Handy–Bessis bounds for a superconducting island with Josephson energy −10 cos φ − 0.4 sin 2φ

A superconducting island has H = 4n² + V in units of its charging energy e²/2C, with V = −10 cos φ − 0.4 sin 2φ. The phase φ has period 2π, and n = −i d/dφ counts Cooper pairs, with no cut-off. V has a local minimum of −10.0 at φ ≈ 0.0791; a local maximum of 10.0 at φ ≈ 3.06. Bound the lowest level, E₀.

Bounds, including derived ones, are rounded outwards (lower ones down, upper ones up). Widths come from the printed numbers.

The lowest state has no node, so cₜ = ∫ψ cos tφ dφ and sₜ = ∫ψ sin tφ dφ are the moments of a positive measure. For a test function h, (H − E)h = R with
  R = −4h″ + (−10 cos φ − 0.4 sin 2φ − E)h.
At E = E₀, ∫Rψ dφ = 0. Taking h = cos tφ and sin tφ gives
  −5cₜ₊₁ + [4t² − E]cₜ − 5cₜ₋₁ − 0.2sₜ₊₂ + 0.2sₜ₋₂ = 0
  0.2cₜ₊₂ − 0.2cₜ₋₂ − 5sₜ₊₁ + [4t² − E]sₜ − 5sₜ₋₁ = 0
With c₀ = 1, in terms of E, c₁, s₁ and c₂,
  s₂ = −2.5E − 25c₁
  c₃ = −62.5E − 624c₁ − 20s₁ + 5Es₁
  s₃ = −25 + 20c₁ − 5Ec₁ − s₁ − 25c₂
  c₄ = −624 + 200E − 12.5E² + 2500c₁ − 250Ec₁ − 625c₂
  s₄ = 1562.5E + 15575c₁ + 500s₁ − 125Es₁ + 80c₂ − 5Ec₂

Their Toeplitz matrix must be positive. Where that fails, some h has R > 0, which the integral above forbids at E₀. At E = −6.6,
  h = 3.8 + 3 cos φ + cos 2φ
  h″ = −3 cos φ − 4 cos 2φ
  R = 10.08 − 11.2 cos φ − 0.6 sin φ + 7.6 cos 2φ − 1.52 sin 2φ − 5 cos 3φ − 0.6 sin 3φ − 0.2 sin 4φ
R is positive, with minimum 0.78 at φ ≈ 0.224. As h > 0 too, the local energy E + R/h exceeds E, and E₀ > −6.6 (Barta).
At E = −5.816,
  h = 403.05 + 465 cos φ + 15.3 sin φ + 110 cos 2φ + 12 sin 2φ + 13 cos 3φ + 3.5 sin 3φ + cos 4φ + 0.7 sin 4φ
  h″ = −465 cos φ − 15.3 sin φ − 440 cos 2φ − 48 sin 2φ − 117 cos 3φ − 31.5 sin 3φ − 16 cos 4φ − 11.2 sin 4φ
  R = 16.7388 − 19.82 cos φ − 0.2152 sin φ + 9.62 cos 2φ + 6.772 sin 2φ − 8.332 cos 3φ − 10.144 sin 3φ + 7.216 cos 4φ + 9.3712 sin 4φ − 4.3 cos 5φ − 6.1 sin 5φ + 0.14 cos 6φ − 0.2 sin 6φ
R is positive, with minimum 0.17 at φ ≈ −0.866. Also h > 0, so E₀ > −5.816.
At E = −4.7,
  h = −2.7 − 4 cos φ − 0.5 sin φ − cos 2φ
  h″ = 4 cos φ + 0.5 sin φ + 4 cos 2φ
  R = 7.31 − 2.7 cos φ − 3.55 sin φ − 0.7 cos 2φ + 3.58 sin 2φ + 4.9 cos 3φ + 0.8 sin 3φ + 0.2 sin 4φ
R is positive, with minimum 0.26 at φ ≈ −0.826. Here h changes sign at φ ≈ −1.96 and 2.60. Kept only where h < 0, so that hR < 0, the test function is a trial state of energy below E, so E₀ < −4.7.
At E = −5.797,
  h = −400.4 − 467 cos φ − 15.3 sin φ − 110 cos 2φ − 11.8 sin 2φ − 13 cos 3φ − 3.5 sin 3φ − cos 4φ − 0.7 sin 4φ
  h″ = 467 cos φ + 15.3 sin φ + 440 cos 2φ + 47.2 sin 2φ + 117 cos 3φ + 31.5 sin 3φ + 16 cos 4φ + 11.2 sin 4φ
  R = 16.2412 − 17.439 cos φ − 0.0941 sin φ + 2.47 cos 2φ − 3.2446 sin 2φ + 8.579 cos 3φ + 9.6105 sin 3φ − 7.157 cos 4φ − 9.3579 sin 4φ + 4.3 cos 5φ + 6.1 sin 5φ − 0.14 cos 6φ + 0.2 sin 6φ
R is positive, with minimum 0.49 at φ ≈ −0.454. Here h < 0, so the local energy E + R/h is below E, and E₀ < −5.797.
The table has the best bounds found as more moments are used, each with an exactly checked h. Diagonalization guides the search for E. The interval's width is relative to the first excitation energy, E₁ − E₀ ≈ 7.91.

moments up to | matrix size | E₀ | width | seconds
harmonic 2 | 3 | [−10.1, 10.1] | 2.6 | 0.02
harmonic 4 | 5 | [−6.4, −5.0] | 0.18 | 0.02
harmonic 6 | 7 | [−5.814, −5.799] | 0.0019 | 0.04
harmonic 8 | 9 | [−5.806607, −5.806562] | 5.7×10⁻⁶ | 0.06
harmonic 10 | 11 | [−5.80658429, −5.80658422] | 8.8×10⁻⁹ | 0.07

E₀ is concave in the coefficient of cos φ in V, with slope ⟨cos φ⟩. The same method gives E₀ ≥ −6.2726959 at −10.6 and E₀ ≥ −5.3448364 at −9.4. The chords to E₀ ≤ −5.80658422 at −10 put ⟨cos φ⟩ in [0.7695, 0.7769], and diagonalization gives 0.7733.

Perturbation theory about the free island multiplies its lowest state by 1 + h₁ + h₂ + …, with
  h₁ = 2.5 cos φ + 0.025 sin 2φ
  h₂ = (18000 sin φ + 90000 cos 2φ + 2000 sin 3φ − 9 cos 4φ)/115200
Its energy term vanishes at orders 3 and 5. Its partial sums, of the terms as rounded, compare with the best bounds on E₀ as follows.

order | energy term | sum | (sum − nearer bound)/(E₁ − E₀)
0 and 1 | 0 | 0 | 0.73
2 | −2501/200 ≈ −12.51 | −12.51 | −0.85
4 | ≈ 34.14 | 21.63 | 3.5
6 | ≈ −196.27 | −174.64 | −21

Let E* be the lowest level for V = −10 cos φ − 0.2 sin 2φ. With test functions h,
  R = −4h″ + (−10 cos φ − 0.2 sin 2φ − E)h
  −5cₜ₊₁ + [4t² − E]cₜ − 5cₜ₋₁ − 0.1sₜ₊₂ + 0.1sₜ₋₂ = 0
  0.1cₜ₊₂ − 0.1cₜ₋₂ − 5sₜ₊₁ + [4t² − E]sₜ − 5sₜ₋₁ = 0
  s₂ = −5E − 50c₁
  c₃ = −250E − 2499c₁ − 40s₁ + 10Es₁
  s₃ = −50 + 40c₁ − 10Ec₁ − s₁ − 50c₂
At E = −6.5,
  h = 3.8 + 3 cos φ + cos 2φ
  h″ = −3 cos φ − 4 cos 2φ
  R = 9.7 − 11.5 cos φ − 0.3 sin φ + 7.5 cos 2φ − 0.76 sin 2φ − 5 cos 3φ − 0.3 sin 3φ − 0.1 sin 4φ
R is positive, with minimum 0.52 at φ ≈ 0.115. Also h > 0, so E* > −6.5.
At E = −4.7,
  h = −2.8 − 4 cos φ − cos 2φ
  h″ = 4 cos φ + 4 cos 2φ
  R = 6.84 − 1.8 cos φ + 0.4 sin φ − 0.7 cos 2φ + 0.56 sin 2φ + 5 cos 3φ + 0.4 sin 3φ + 0.1 sin 4φ
R is positive, with minimum 0.32 at φ ≈ −0.948. Here h changes sign at φ ≈ ±2.32, so E* < −4.7.
Moments up to harmonic 10 put E* in [−5.80168130, −5.80168127], and E* − E₀ in [0.00490292, 0.00490302].